Bounds on the lowest ²T₂ and ⁴T₁ levels of three electrons on charges 1/2, 1, 1, 1 and 1 (centred tetrahedron, R = 2 bohr)

Three electrons move in the continuum around fixed point charges: X(2), X(3), X(4) and X(5) form a regular tetrahedron, at a distance R from X(1) at its centre, where R = 2. In atomic units Ĥ = h₁ + h₂ + h₃ + 1/r₁₂ + 1/r₁₃ + 1/r₂₃, with h = −∇²/2 − (1/2)/r_X(1) − 1/r_X(2) − 1/r_X(3) − 1/r_X(4) − 1/r_X(5). Energies omit the Coulomb energy among the centres, 4·(1/2)/2 + 6·1/3.266 ≈ 2.837. The point group is Td, with X(1) at (0, 0, 0) and X(2) at (1.15, 1.15, 1.15) and the others placed by symmetry. In each of the sectors ²T₂ (transforming like z) and ⁴T₁ (transforming like z(x² − y²)), the levels are E₀ ≤ E₁ ≤ …, with each multiplet counted once. Enclose E₀.

Bounds are rounded outwards (lower ones and ρ down, upper ones up). Percentage gaps come from the printed numbers.

The simplest bound unites the centres. With the hydrogen-like g_A = −∇²/2 − 4.5/r_A, h = (1/9)g_X(1) + (2/9)g_X(2) + (2/9)g_X(3) + (2/9)g_X(4) + (2/9)g_X(5), so dropping the repulsion and filling each g's shells gives at least −22.78125 for doublets (1s² 2s) and −15.1875 for quartets (1s 2s 2p). The states of h below −0.52 are counted by the eigenvalues above 1 of its Birman–Schwinger kernel. Expanding that in 1425 Sturmians, with a bound on the rest, shows that eigenvalue number 27 is at most 0.949, so there are only 26: 4×a₁ + 5×t₂ + 2×e + t₁. Gaussian orbitals |i⟩ approximate those, and a₁ + t₂ + e more allow for correlation. Bounds on their residuals prove h ≥ Σ eᵢ|i⟩⟨i| − 0.52(1 − P), where P projects on all 32. These are the main ones used below, with their radius about the centre of charge, their mean inverse distance from each kind of centre (which shows where they sit) and their e:

orbital | √⟨r²⟩ | ⟨1/r_X(1)⟩ | ⟨1/r_X(2)⟩ | e
1a₁ | 1.74 | 0.82 | 0.51 | −2.0014
1t₂ | 2.30 | 0.51 | 0.53 | −1.5613
2a₁ | 2.96 | 0.66 | 0.40 | −1.1018
2t₂ | 2.96 | 0.40 | 0.38 | −1.0116
1e | 3.3 | 0.36 | 0.34 | −0.9190
3t₂ | 4.4 | 0.30 | 0.27 | −0.7697
1t₁ | 4.4 | 0.27 | 0.27 | −0.6211

Without repulsion a configuration has its bare energy, the sum of its e. Bazley's projection restores part of the repulsion: by Cauchy–Schwarz, 1/r₁₂ is at least the operator that is (Q r₁₂ Q)⁻¹ on a set Q of orbital pairs and 0 elsewhere. One use of it is to split Ĥ into pairs, as half the sum of hᵢ + hⱼ + 2/rᵢⱼ. Each term is then above −2.887 (³T₂) as a triplet and −3.111 (¹A₁) as a singlet. That gives (3/4)(−2.887 − 3.111) ≥ −4.499 for doublets, which have on average 3/2 pairs of each kind, and (3/2)(−2.887) ≥ −4.331 for quartets, whose three pairs are all triplets. With the three projected repulsions kept together, a state with an electron outside P is only known to lie above the other two electrons' bound plus that electron's −0.52. That is a ceiling on the bounds, at −3.520 − 0.52 = −4.040 for doublets and −3.215 − 0.52 = −3.735 for quartets. With all pairs in Q, the sectors with the lowest bounds are:

sector | lowest configuration | bare | configurations | E₀ ≥
²T₂ | (1a₁)² 1t₂ | −2.0014 − 2.0014 − 1.5613 = −5.5641 | 1444 | −4.357
²E | 1a₁ (1t₂)² | −2.0014 − 1.5613 − 1.5613 = −5.1240 | 917 | −4.073
²A₁ | 1a₁ (1t₂)² | −2.0014 − 1.5613 − 1.5613 = −5.1240 | 537 | ceiling
²T₁ | 1a₁ (1t₂)² | −2.0014 − 1.5613 − 1.5613 = −5.1240 | 1279 | ceiling
²A₂ | 1a₁ 1t₂ 1t₁ | −2.0014 − 1.5613 − 0.6211 = −4.1838 | 372 | ceiling
⁴T₁ | 1a₁ (1t₂)² | −2.0014 − 1.5613 − 1.5613 = −5.1240 | 624 | −4.124
⁴A₂ | (1t₂)³ | −1.5613 − 1.5613 − 1.5613 = −4.6839 | 201 | −3.741
⁴T₂ | 1a₁ 1t₂ 2a₁ | −2.0014 − 1.5613 − 1.1018 = −4.6645 | 629 | ceiling
⁴A₁ | 1a₁ 1t₂ 2t₂ | −2.0014 − 1.5613 − 1.0116 = −4.5743 | 206 | ceiling
⁴E | 1a₁ 1t₂ 2t₂ | −2.0014 − 1.5613 − 1.0116 = −4.5743 | 397 | ceiling

The next bare energies in ²T₂ are 1a₁ (1t₂)² at −5.1240, (1a₁)² 2t₂ at −5.0144 and (1a₁)² 3t₂ at −4.7725. The next bare energies in ⁴T₁ are 1a₁ 1t₂ 2t₂ at −4.5743, 1a₁ 1t₂ 1e at −4.4817 and 1a₁ 1t₂ 3t₂ at −4.3324. With Q limited to pairs of the lowest orbitals (44 s in all), the ceiling and the first two levels' bounds are:

orbitals | ²T₂ ceiling | E₀ ≥ | E₁ ≥ | ⁴T₁ ceiling | E₀ ≥ | E₁ ≥
4 | −4.065 | −4.557 | −4.396 | −3.754 | −4.246 | −4.163
5 | −4.050 | −4.542 | −4.389 | −3.746 | −4.238 | −4.156
8 | −4.049 | −4.379 | −4.298 | −3.743 | −4.146 | −4.142
13 | −4.046 | −4.369 | −4.141 | −3.738 | −4.134 | −3.840
20 | −4.045 | −4.367 | −4.093 | −3.737 | −4.132 | −3.786
26 | −4.043 | −4.364 | ceiling | −3.737 | −4.129 | ceiling
27 | −4.042 | −4.363 | ceiling | −3.736 | −4.129 | ceiling
32 | −4.040 | −4.357 | ceiling | −3.735 | −4.124 | ceiling

For a normalized ψ of K symmetrized correlated Gaussians, λ = ⟨Ĥ⟩ is an upper bound and r = (Ĥ − λ)ψ is the residual. If λ < ρ ≤ E₁, then (Ĥ − E₀)(Ĥ − ρ) ≥ 0, which gives Temple's E₀ ≥ λ − ‖r‖²/(ρ − λ). Even with half its kinetic energy, h is certified to stay above −2.5. So with T the electrons' kinetic energy and any s > 0, Ĥ + c ≥ (T + s)/2 for c = 7.5 + s/2. Dividing the product by Ĥ + c discounts the residual's short wavelengths, and gives the weighted bound E₀ ≥ λ − μ(ρ + c)/(ρ − λ) for a certified μ ≥ 2⟨r|(T + s)⁻¹|r⟩. Both norms are rounded up far enough to cover the rounding of λ.

²T₂ has ρ = −4.04, s = 1 and c = 8:

K | λ | ‖r‖² | μ | Temple's bound | weighted bound | seconds
1 | −4.187 | 1.05 | 0.225 | −11.33 | −10.249 | 0.3
2 | −4.255 | 0.880 | 0.119 | −8.35 | −6.447 | 0.6
4 | −4.290 | 0.661 | 0.0721 | −6.94 | −5.433 | 1.4
8 | −4.314 | 0.522 | 0.0303 | −6.22 | −4.752 | 4.2
16 | −4.324 | 0.332 | 0.0128 | −5.50 | −4.503 | 12
32 | −4.3294 | 0.193 | 0.00475 | −4.997 | −4.3944 | 39
64 | −4.3308 | 0.124 | 0.00167 | −4.758 | −4.3536 | 130

In the last row ρ − λ = 0.2908, so the weighted bound subtracts 0.00167·3.96/0.2908 ≤ 0.0228.

⁴T₁ has ρ = −3.735, s = 2 and c = 8.5:

K | λ | ‖r‖² | μ | Temple's bound | weighted bound | seconds
1 | −3.981 | 1.10 | 0.175 | −8.46 | −7.371 | 0.3
2 | −4.052 | 0.886 | 0.0779 | −6.85 | −5.223 | 0.6
4 | −4.084 | 0.625 | 0.0360 | −5.88 | −4.576 | 1.4
8 | −4.098 | 0.451 | 0.0169 | −5.35 | −4.320 | 4.1
16 | −4.1059 | 0.289 | 0.00563 | −4.886 | −4.1783 | 13
32 | −4.1080 | 0.161 | 0.00161 | −4.540 | −4.1286 | 41
64 | −4.10863 | 0.0856 | 0.000449 | −4.338 | −4.11436 | 150

In the last row ρ − λ = 0.37363, so the weighted bound subtracts 0.000449·4.765/0.37363 ≤ 0.00573.

Here are the lower bounds together. In brackets is each one's gap to the best upper bound, relative to the ionization energy (the ion's ground energy, from a separate trial function, less this level's upper bound: −3.506 + 4.330 = 0.824 for ²T₂) and the mean electron repulsion (0.953 for ⁴T₁).

method | ²T₂ | ⁴T₁
united centres | −22.782 (2239%) | −15.188 (1163%)
bare | −5.5641 (150%) | −5.1240 (107%)
pairs | −4.499 (20%) | −4.331 (23%)
Bazley, 32 orbitals | −4.357 (3.2%) | −4.124 (1.6%)
Temple | −4.758 (52%) | −4.338 (24%)
weighted | −4.3536 (2.8%) | −4.11436 (0.60%)
E₀ ∈ | [−4.3536, −4.3308] | [−4.11436, −4.10863]

⁴T₁ − ²T₂ is in [0.21644, 0.24497], and the first row whose bound on ⁴T₁ proves that order is "Bazley, 32 orbitals". Adding at least 2.837 for the centres puts ⁴T₁ above −1.278, at least 0.222 above separated centres with one 1s electron on a charge 1, one 1s electron on another charge 1 and one 1s electron on another charge 1 (−1/2 − 1/2 − 1/2 = −1.5). The lowest doublet is ²T₂, as the same methods give ²E ≥ −4.073 and at least −4.040 in every other sector. The lowest quartet is ⁴T₁, as the same methods give ⁴A₂ ≥ −3.741 and at least −3.735 in every other sector. The last trial functions have these means, which are not bounds (Σ runs over the electrons or their pairs, and equivalent centres are averaged):

state | kinetic energy | r₁₂ | Σ1/rᵢⱼ | Σ1/r_X(1) | Σ1/r_X(2)
²T₂ | 1.531 | 3.23 | 1.088 | 1.825 | 1.509
⁴T₁ | 1.861 | 3.50 | 0.953 | 1.649 | 1.524